Bounds on the magnetization curve of the spin-1 Heisenberg antiferromagnet on the three-dimensional Lieb lattice

Spins 1 sit on the infinite three-dimensional Lieb lattice (a simple cubic lattice with an extra site on every bond). Its 3D cell has four sites (A, B1 to B3), and B1(0,1,0) is B1 shifted by (0,1,0) cells. Each cell's six bonds are equivalent, with J = 1: A–B1, A–B1(0,1,0), A–B2, A–B2(0,0,1), A–B3, A–B3(−1,0,0).
H = Σ J Sᵢ·Sⱼ − h Σ Sᶻᵢ counts each bond once, with ħ = 1. Bound the ground-state energy per site e at every h ≥ 0, and the field h* at which all spins become polarized.

Decimal bounds and ranges are rounded outwards (lower ends down, upper ends up). Gaps come from the rounded bounds.

Let c be the mean of ⟨S·S⟩ over the bonds, and m that of ⟨Sᶻ⟩, which by site letter is m = (1/4)m(A) + (3/4)m(B). Then e = (3/2)c − hm. A piece with total spin T has Tᶻ ≤ T, so any rising line under its levels, plotted against T, is an operator inequality in Tᶻ. Averaged over the piece's symmetry copies, it holds for these means in any state. S₁, S₂, … are a piece's spins as listed, and a sum of spins shares its letter with its quantum number.

The bond A–B1 has levels −2, −1, 1 at T = 0, 1, 2, so c ≥ max[−2, m(A) + m(B) − 2, 2m(A) + 2m(B) − 3].
(a) On the six-arm star {A, B1, B2, B3, B1(0,1,0), B2(0,0,1), B3(−1,0,0)}, K = S₂+…+S₇ and T = S₁+K give S₁·K = (1/2)T(T+1) − (1/2)K(K+1) − 1. Its lowest level for each T is −2, −3, −4, −5, −6, −7, −1, 6 at T = 0, 1, 2, 3, 4, 5, 6, 7, and Tᶻ averages to m(A) + 6m(B). So
  6c ≥ max[−7, 6m(A) + 36m(B) − 37, 7m(A) + 42m(B) − 43].

Minimizing e under these, with c ≤ 1, |m(A)| ≤ 1 and |m(B)| ≤ 1, gives a broken line:
h | optimal c | optimal m(A), m(B) | e ≥
0 to 6 | −7/6 | 0, 5/6 | −7/4 − (5/8)h
6 to 60/7 | −1 | 1/6, 5/6 | −3/2 − (2/3)h
60/7 to 28/3 | −1/6 | 1/2, 11/12 | −1/4 − (13/16)h
above 28/3 | 1 | 1, 1 | 3/2 − h
As e is concave in h, and its slope is at least −1, only the corners need proof, each by a positive combination of the inequalities:
  h = 0: e = (3/2)c ≥ −7/4
  h = 6: e = (9/10)(c − m(A) − m(B)) + (3/5)(c − m(A) − 6m(B)) ≥ −9/5 − 37/10 = −11/2
  h = 60/7: e = (9/14)(c − 2m(A) − 2m(B)) + (6/7)(c − m(A) − 6m(B)) ≥ −27/14 − 37/7 = −101/14
  h = 28/3: e = (7/10)(c − 2m(A) − 2m(B)) + (2/15)(6c − 7m(A) − 42m(B)) ≥ −21/10 − 86/15 = −47/6

Trial states give upper bounds. In the cone state the spins have azimuth 0° at A, 180° at B1, 180° at B2, 180° at B3 in every cell, and one polar angle θ. So e ≤ −(3/2) sin²θ + (3/2) cos²θ − h cos θ, which is least at cos θ = (1/6)h, up to 1.
State 1 has A down and the rest up: c = −1 and m = 1/2, so e ≤ −3/2 − (1/2)h.
State 2 has all spins up: c = 1 and m = 1, so e ≤ 3/2 − h.

The pieces are added one at a time below. Gaps are relative to 1.500, the size of the trial energy at h = 0. The last column is what the inequalities allow once e is at most the trial energy, before that is rounded.
h | e ≥ from bonds | with (a) | e ≤ | gap | m over its saturated value
0 | −3.000 | −1.750 | −1.500 (state 1) | 17% | ≤ 0.67
2 | −4.000 | −3.000 | −2.500 (state 1) | 33% | 0.37 to 0.72
4 | −5.000 | −4.250 | −3.500 (state 1) | 50% | 0.43 to 0.82
6 | −6.000 | −5.500 | −4.500 (state 2) | 67% | 0.45 to 1.00
8 | −7.500 | −6.834 | −6.500 (state 2) | 22% | 0.59 to 1.00

Above h = 28/3 the lower bound equals the polarized state's energy, so h* ≤ 28/3. The cone is lower than that state up to h = 6. Small tilts εu, with u = 3, −1, −1, −1 on A, B1, B2, B3, do better. As Σ(uᵢ − uⱼ)² is 96, they change a cell's energy by ε²/2 times hΣSᵢuᵢ² − ΣJSᵢSⱼ(uᵢ − uⱼ)² = 12h − 96, which is negative for h < 8. So 8.000 ≤ h* ≤ 9.334.